Onsager's bound for 90 ions in an anisotropic harmonic trap

90 classical point ions move in three dimensions, each of charge q = 1. A pair at distance r has the energy qq′/r, and the trap gives each particle (x² + 2y² + 4z²)/2. Enclose the lowest energy E₀.

Bounds are rounded outwards (lower ones down, upper ones up), and the balanced spring constants down. Gaps come from the printed bounds.

Onsager's idea is to smear each charge over a ball of radius a. By Newton's theorem that can only lower the repulsions, and it adds the self-energy 3q²/(5a). The result is a charged fluid, whose energy is convex in its density, so it can't lie below the fluid's equilibrium.

The fluid. A uniform ellipsoid with charge Q = 90 cancels the trap if its semi-axes have the product 3Q/7 = 270/7 and its depolarizing factors are 1/7, 2/7 and 4/7. The semi-axes X, Y, Z = 5.91155, 3.50001, 1.86422 balance spring constants of 0.99999, 1.99998, 3.99997, just below the true ones, which keeps the bound valid. Its energy is 0.9Q² R_F(X², Y², Z²) = 7290 × 0.2716575 ≈ 1980.383, with Carlson's elliptic integral.

Smearing also raises a particle's trap energy by (7/10)qa². The two costs are least at a³ = (3/7)q, when the ball has the fluid's density, and then total 0.9q²/a. So a = 0.7539, and with the unrounded a each particle costs 1.19372. Subtracting 107.435 gives E₀ ≥ 1872.94.

The best of 300 numerical descents gives 1872.94 ≤ E₀ ≤ 1874.59. Smearing adds 10.23 to each of its second moments Σqx², which the table compares with the fluid's.
axis | fluid's edge | farthest particle | fluid's moment | crystal's | smeared crystal's
x | 5.91 | 5.35 | 629.0 | 618.0 | 628.2
y | 3.50 | 2.91 | 220.5 | 211.1 | 221.3
z | 1.86 | 1.24 | 62.56 | 52.41 | 62.64

Overlapping balls account for 15.5% of the gap (uncertified, from unrounded values): 325 pairs within 1.51, the closest at 1.21. The rest is the smeared crystal's energy above the fluid's. Relative to the correlation energy, 105.8, by which the crystal undercuts the 1980.383 of the fluid, the gap is 1.6%. Other shapes, each at its best size, do no better:
smearing | lower bound | gap
hollow spheres | 1867.58 | 6.6%
Gaussian clouds | 1869.30 | 5.0%

By the virial theorem the trap holds a third of E₀, so in any ground state its energy is between 624.31 and 624.87.